The anatomy of a DQG certificate for H₂PSeH with its H1–P–Se–H3 dihedral at 30°, (8e, 8o)

The model geometry is Cs, with these bond lengths in Å: P–Se 2.27; P–H1, P–H2 1.42; Se–H3 1.47. Angles: H1–P–Se 97°, H3–Se–P 93°. Dihedral: H1–P–Se–H3 133°. From there the two halves turn rigidly about P–Se, until the dihedral H1–P–Se–H3 is 30°. H is the Coulomb Hamiltonian of 8 electrons in the 8 natural orbitals of a singlet CASSCF/cc-pVDZ solution, with 22 inner orbitals kept full. This finite model is defined by its integrals in double precision, and its lower bounds say nothing about the continuum.

Orbitals (main atomic weights):
1: σ(P–H); P 3p 47%, H1 1s 20%, H2 1s 20%
2: σ(P–H); P 3p 37%, H2 1s 23%, Se 4p 18%
3: σ(P–Se, P–H, Se–H); Se 4p 45%, P 3p 27%
4: σ(P–Se, Se–H3); Se 4p 47%, H3 1s 27%
5: σ*(P–Se, Se–H3); Se 4p 42%, H3 1s 25%, P 3p 17%
6: σ*(P–Se, P–H, Se–H); Se 4p 26%, P 3p 21%, H3 1s 20%
7: σ*(P–H); P 3p 44%, H1 1s 24%
8: σ*(P–H); P 3p 40%, H2 1s 22%, H1 1s 17%

The determinant Φ with occupations |22220000⟩ lies at −2742.2916 hartree. E is H's lowest singlet eigenvalue, in millihartree (mEh) from there, and −E will be called the correlation energy. Which spin and symmetry blocks of the D, Q and G conditions carry the lower bound, and which squares hold its slack?

Energy bounds are rounded outwards (lower ones down, upper ones up). The gaps and percentages that follow come from the printed numbers, except the channels' shares in Φ and Ψ, which are rounded to add up to 100%.

⟨H⟩ is linear in the one- and two-electron density matrices (the moments), so its minimum under conditions that every state obeys is a lower bound, here certified in interval arithmetic. The minimizing moments are called the optimum. With annihilators a, occupations n = a†a and their total N, ⟨B†B⟩ ≥ 0 for any linear combination B of monomials aa (D), a†a† (Q) or a†a (G). The moments are spin-invariant, and obey the sum rules ⟨X(N − 8)⟩ = ⟨XS_z⟩ = 0 for X = 1 or a†a. So the 8 electrons form 10 singlet and 18 triplet pairs, as do the 8 holes. The singlet operators are P(p,q) = (a_p↑a_q↓ + a_q↑a_p↓)/√2, P(p,p) = a_p↑a_p↓ and C(p,q) = (a†_p↑a_q↑ + a†_p↓a_q↓)/√2, and the triplets are represented by R(p,q) = a_p↑a_q↑ and M(p,q) = a†_p↑a_q↓. Each condition thus splits into a singlet and a triplet channel, which are matrices with a row for each operator.

Full CI (1,764 singlet functions) gives a state Ψ with the leading weights |22220000⟩ 0.949, |22111100⟩ 0.0057, |22202000⟩ 0.0050, |11220011⟩ 0.0030, |21211100⟩ 0.0020, |22200200⟩ 0.0018 and occupations 1.980, 1.976, 1.972, 1.969, 0.032, 0.027, 0.023, 0.021. Ψ proves E ≤ −62.75 and is numerically exact, so a lower bound's gap to that is its own slack. DQG gives E ≥ −67.61 in 0.9 s, a gap of 4.86 mEh, or 7.7% of the correlation energy.

The multipliers found write H − L = Σ w B†B, with L the bound and w ≥ 0 in mEh, up to the sum rules and the spin average. So in Φ the squares add up to −L = 67.61 mEh. These are the largest, with the leading terms of each normalized B (all such details are uncertified).
block | terms of B that annihilate Φ | its other terms | w | ⟨B†B⟩ in Φ | product
G singlet | 0.57 C(4,5) − 0.39 C(3,6) + 0.31 C(2,7) + … | 0.08 C(5,4) + 0.08 C(3,3) − 0.06 C(1,1) − 0.06 C(6,3) − 0.05 C(2,2) + … | 688 | 0.017 | 11.7
G singlet | 0.48 C(1,8) − 0.41 C(2,7) + 0.29 C(3,7) + … | 0.08 C(3,3) − 0.08 C(2,2) + 0.06 C(8,1) − 0.06 C(7,2) − 0.05 C(1,1) + … | 778 | 0.014 | 10.9
G triplet | 0.44 M(1,8) − 0.41 M(2,7) + 0.37 M(3,7) + … | −0.05 M(8,1) + 0.05 M(7,2) − 0.05 M(7,3) − 0.03 M(8,3) − 0.03 M(7,1) + … | 510 | 0.012 | 6.12
G singlet | 0.37 C(1,7) − 0.35 C(2,8) + 0.30 C(1,2) + … | 0.08 C(4,4) − 0.06 C(3,3) − 0.06 C(1,1) + 0.04 C(2,2) + 0.04 C(7,1) + … | 879 | 0.0052 | 4.57
That is 49% of the sum.

In Ψ they add up to the gap, and the bound would be exact if every B annihilated Ψ. These are the largest there.
block | terms of B that annihilate Φ | its other terms | w | ⟨B†B⟩ in Ψ | product
G singlet | 0.50 C(7,8) − 0.41 C(8,7) − 0.38 C(2,1) + … | −0.02 C(2,2) + 0.01 C(4,4) + 0.01 C(3,3) | 82.7 | 0.0059 | 0.488
G singlet | 0.34 C(4,5) + 0.30 C(1,8) − 0.30 C(3,6) + … | −0.11 C(4,4) + 0.11 C(1,1) + 0.10 C(2,2) − 0.10 C(3,3) + 0.04 C(5,4) + … | 386 | 0.00080 | 0.309
G singlet | 0.36 C(6,5) − 0.34 C(5,6) − 0.32 C(3,4) + … | 0.04 C(4,4) − 0.01 C(2,2) − 0.01 C(1,1) − 0.01 C(3,3) + 0.01 C(6,3) + … | 49.2 | 0.0062 | 0.305
G singlet | 0.30 C(4,6) − 0.26 C(3,5) + 0.25 C(8,8) + … | −0.28 C(4,4) + 0.24 C(1,1) + 0.09 C(2,2) − 0.06 C(3,3) + … | 1176 | 0.00025 | 0.294
That is 29% of the sum.

Each channel's share of those two sums, over all its squares before rounding, and the bound without it:
channel | rows | in Φ | in Ψ | E ≥ without it | factor on the gap
D singlet | 36 | 9% | 6% | −69.57 | ×1.40
D triplet | 28 | < 1% | 6% | −67.66 | ×1.01
Q singlet | 36 | 9% | 6% | −69.25 | ×1.34
Q triplet | 28 | < 1% | 2% | −67.62 | ×1.00
G singlet | 64 | 55% | 59% | −166.2 | ×21.3
G triplet | 64 | 27% | 21% | −76.66 | ×2.86

Without the G singlet, the optimum violates G, for example on orbitals 2 [σ(P–H)], 3 [σ(P–Se, P–H, Se–H)], 6 [σ*(P–Se, P–H, Se–H)] and 8 [σ*(P–H)]. Take B₁ = a†₈↑a₆↑, B₂ = a†₈↓a₆↓ and B₃ = a†₂↑a₃↑.
rounded mean of | Ψ | optimum
B₁†B₁ = n₆↑(1−n₈↑) = n₆↑ − n₆↑n₈↑ | 0.01339 | 0.02338
B₂†B₂ = n₆↓(1−n₈↓) = n₆↓ − n₆↓n₈↓ | 0.01339 | 0.02338
B₃†B₃ = (1−n₂↑)n₃↑ = n₃↑ − n₂↑n₃↑ | 0.01193 | 0.02257
B₁†B₂ = a†₆↑a₈↑a†₈↓a₆↓ = −a†₆↑a†₈↓a₈↑a₆↓ | 0.00164 | −0.00209
B₁†B₃ = a†₆↑a₈↑a†₂↑a₃↑ = a†₂↑a†₆↑a₈↑a₃↑ | −0.00158 | −0.01525
B₂†B₃ = a†₆↓a₈↓a†₂↑a₃↑ = a†₂↑a†₆↓a₈↓a₃↑ | −0.00134 | −0.01595
For B = 3B₁ + 3B₂ + 4B₃, the last column gives ⟨B†B⟩ = 9×0.02338 + 9×0.02338 + 16×0.02257 − 18×0.00209 − 24×0.01525 − 24×0.01595 = −0.00446, against 0.39134 in Ψ.

Without the G triplet, the optimum violates G, for example on orbitals 5 [σ*(P–Se, Se–H3)] and 6 [σ*(P–Se, P–H, Se–H)]. Take B₁ = a†₆↑a₅↓ and B₂ = a†₅↑a₆↓.
rounded mean of | Ψ | optimum
B₁†B₁ = n₅↓(1−n₆↑) = n₅↓ − n₅↓n₆↑ | 0.0111 | 0.0049
B₂†B₂ = (1−n₅↑)n₆↓ = n₆↓ − n₅↑n₆↓ | 0.0087 | 0.0035
B₁†B₂ = a†₅↓a₆↑a†₅↑a₆↓ = −a†₅↑a†₅↓a₆↓a₆↑ | −0.0059 | −0.0062
In the last column the cross term's size exceeds the Cauchy–Schwarz limit √(0.0049×0.0035) = 0.0041. For B = B₁ + B₂, ⟨B†B⟩ = 0.0049 + 0.0035 − 2×0.0062 = −0.0040, against 0.0080 in Ψ.

Without the D singlet, the optimum violates D, for example on orbitals 3 [σ(P–Se, P–H, Se–H)], 6 [σ*(P–Se, P–H, Se–H)] and 7 [σ*(P–H)]. Take B₁ = a₃↓a₃↑, B₂ = a₆↓a₆↑ and B₃ = a₇↓a₇↑.
rounded mean of | Ψ | optimum
B₁†B₁ = n₃↑n₃↓ | 0.9779 | 0.9779
B₂†B₂ = n₆↑n₆↓ | 0.0057 | 0.0040
B₃†B₃ = n₇↑n₇↓ | 0.0050 | 0.0027
B₁†B₂ = a†₃↑a†₃↓a₆↓a₆↑ | −0.0422 | −0.0605
B₁†B₃ = a†₃↑a†₃↓a₇↓a₇↑ | −0.0268 | −0.0346
B₂†B₃ = a†₆↑a†₆↓a₇↓a₇↑ | 0.0019 | −0.0024
For B = B₁ + 7B₂ + 6B₃, the last column gives ⟨B†B⟩ = 0.9779 + 49×0.0040 + 36×0.0027 − 14×0.0605 − 12×0.0346 − 84×0.0024 = −0.1927, against 0.6844 in Ψ.

Without the Q singlet, the optimum violates Q, for example on orbitals 1 [σ(P–H)], 4 [σ(P–Se, Se–H3)] and 5 [σ*(P–Se, Se–H3)]. Take B₁ = a†₅↑a†₅↓, B₂ = a†₄↑a†₄↓ and B₃ = a†₁↑a†₁↓.
rounded mean of | Ψ | optimum
B₁†B₁ = (1−n₅↑)(1−n₅↓) = 1 − n₅↑ − n₅↓ + n₅↑n₅↓ | 0.9763 | 0.9794
B₂†B₂ = (1−n₄↑)(1−n₄↓) = 1 − n₄↑ − n₄↓ + n₄↑n₄↓ | 0.0087 | 0.0070
B₃†B₃ = (1−n₁↑)(1−n₁↓) = 1 − n₁↑ − n₁↓ + n₁↑n₁↓ | 0.0044 | 0.0033
B₁†B₂ = a₅↓a₅↑a†₄↑a†₄↓ = a†₄↑a†₄↓a₅↓a₅↑ | −0.0714 | −0.0878
B₁†B₃ = a₅↓a₅↑a†₁↑a†₁↓ = a†₁↑a†₁↓a₅↓a₅↑ | −0.0129 | −0.0203
B₂†B₃ = a₄↓a₄↑a†₁↑a†₁↓ = a†₁↑a†₁↓a₄↓a₄↑ | 0.0012 | −0.0043
For B = B₁ + 7B₂ + 5B₃, the last column gives ⟨B†B⟩ = 0.9794 + 49×0.0070 + 25×0.0033 − 14×0.0878 − 10×0.0203 − 70×0.0043 = −0.3283, against 0.4680 in Ψ.